Temple and Schur bounds for Mn₅ as a 5-site fragment of the triangular lattice

Sites 1, 4 are Mn³⁺ (s = 2); sites 2, 3, 5 are Mn²⁺ (s = 5/2). H = Σ J Sᵢ·Sⱼ over 6 bonds (model values, cm⁻¹):
J = 12 on 2–4
J = 10 on 1–2, 1–3, 3–4
J = 1 on 2–3, 3–5
Bound E(S), the lowest energy of total spin S, and find the ground state's spin.

Bounds are rounded outwards (lower ones down, upper ones up), and the squared elements w and the terms of Schur's sum are rounded up. Errors and differences come from the printed numbers.

With S(…) summing spins, H is H₀ = S₂·S₃ + 10 S(1,4)·S(2,3) plus V = 2 S₂·S₄ + S₃·S₅. If S(1,4), S(2,3) and S(1,2,3,4) have spins a, b and c, H₀ has Kambe's levels ε = −5 a(a+1) − 4.5 b(b+1) + 5 c(c+1) − 8.75. Piece by piece,
  2 S₂·S₄ ≥ −2×2×(5/2 + 1) = −14
  S₃·S₅ ≥ −(5/2)×(5/2 + 1) = −8.75
So V ≥ −14 − 8.75 = −22.75.

By Weyl, a sector's nth level is at least its nth ε − 22.75; ρ is this bound for n = 2. Its first Kambe state has ⟨H⟩ = η ≥ E, where each bond of V adds J × projection factors × the dot product of the groups it joins. V's squared elements w to other states follow from 6j symbols, and only nonzero ones are listed. Temple gives E ≥ η − Σw/(ρ − η) if η < ρ. The Schur complement gives E ≥ L if L < ρ and Σ w/(ε − 22.75 − L) ≤ η − L.

S = 3/2, 70 multiplets: (a, b, c) = (4, 5, 1) at ε = −233.75, (4, 5, 2) at −213.75, (4, 4, 1) at −188.75, (4, 5, 3) at −183.75, …
  η = −233.75 + 2×(1/2)×(1/2)×(−24) + 1×(3/2)×(−7/2) = −251, and ρ = −236.5.
  To (4, 5, 2) at −213.75: w = 189/40 = 4.725
  To (4, 4, 1) at −188.75: w = (2×2 + 7×1)²×11/144 < 9.244
  To (4, 4, 2) at −168.75: w < 0.2042
  To (3, 4, 1) at −148.75: w = 2²×55/36 < 6.112
  Temple: E ≥ −251 − 20.2852/14.5 ≥ −252.399.
  Schur: L = −251.623 works, as 4.725/15.123 + 9.244/40.123 + 0.2042/60.123 + 6.112/80.123 ≤ 0.3125 + 0.2304 + 0.0034 + 0.0763 = 0.6226 ≤ 0.623.

S = 5/2, 90 multiplets: (a, b, c) = (4, 5, 1) at ε = −233.75, (4, 5, 2) at −213.75, (4, 4, 0) at −198.75, (4, 4, 1) at −188.75, …
  η = −233.75 + 2×(1/2)×(1/2)×(−24) + 1×(3/2)×(−1) = −247.25, and ρ = −236.5.
  To (4, 5, 2) at −213.75: w = 48/5 = 9.6
  To (4, 4, 0) at −198.75: w < 4.457
  To (4, 4, 1) at −188.75: w = (2 + 1)²×11/36 = 2.75
  To (4, 4, 2) at −168.75: w < 0.4149
  To (3, 4, 1) at −148.75: w = 2²×55/36 < 6.112
  Temple: E ≥ −247.25 − 23.3339/10.75 ≥ −249.421.
  Schur: L = −248.385 works, as 9.6/11.885 + 4.457/26.885 + 2.75/36.885 + 0.4149/56.885 + 6.112/76.885 ≤ 0.8078 + 0.1658 + 0.0746 + 0.0073 + 0.0795 = 1.135 ≤ 1.135.

S = 7/2, 95 multiplets: (a, b, c) = (4, 5, 1) at ε = −233.75, (4, 5, 2) at −213.75, (4, 4, 1) at −188.75, (4, 5, 3) at −183.75, …
  η = −233.75 + 2×(1/2)×(1/2)×(−24) + 1×(3/2)×(5/2) = −242, and ρ = −236.5.
  To (4, 5, 2) at −213.75: w = 81/8 = 10.125
  To (4, 4, 1) at −188.75: w = (2×2 − 5×1)²×11/144 < 0.076389
  To (4, 4, 2) at −168.75: w = 7/16 = 0.4375
  To (3, 4, 1) at −148.75: w = 2²×55/36 < 6.1112
  Temple: E ≥ −242 − 16.750089/5.5 ≥ −245.046.
  Schur: L = −243.535 works, as 10.125/7.035 + 0.076389/32.035 + 0.4375/52.035 + 6.1112/72.035 ≤ 1.43924 + 0.00239 + 0.00841 + 0.08484 = 1.53488 ≤ 1.535.

Diagonalization certifies −251.44773 ≤ E(3/2) ≤ −251.44772. Errors from that upper end, relative to η − E ≈ −251 + 251.44772 = 0.44772, with Schur and Ritz keeping the lowest Kambe states exactly:
  Weyl: ≥ −256.5 (1128%)
  Temple: ≥ −252.399 (212%)
  1 state: ≥ −251.623 (39%), ≤ −251 (100%)
  2 states: ≥ −251.508 (13%), ≤ −251.207 (54%)
  3 states: ≥ −251.459 (2.5%), ≤ −251.369 (18%)
  5 states: ≥ −251.459 (2.5%), ≤ −251.371 (17%)
  10 states: ≥ −251.44794 (0.049%), ≤ −251.4462 (0.34%)
  16 states: ≥ −251.44774 (<0.01%), ≤ −251.44760 (0.027%)
Second-order perturbation theory, −251 − 4.725/20 − 9.244/45 − 0.2042/65 − 6.112/85 ≈ −251.517, is too low by 15% of η − E.

For other spins Weyl gives E(1/2) ≥ −236.5 from (4, 5, 2), E(9/2) ≥ −236.5 from (4, 5, 2), E(11/2) ≥ −206.5 from (4, 5, 3), and no less for the rest. So S = 3/2 is lowest, by between −248.385 + 251.44772 = 3.06272 and −247.25 + 251.44773 = 4.19773 cm⁻¹.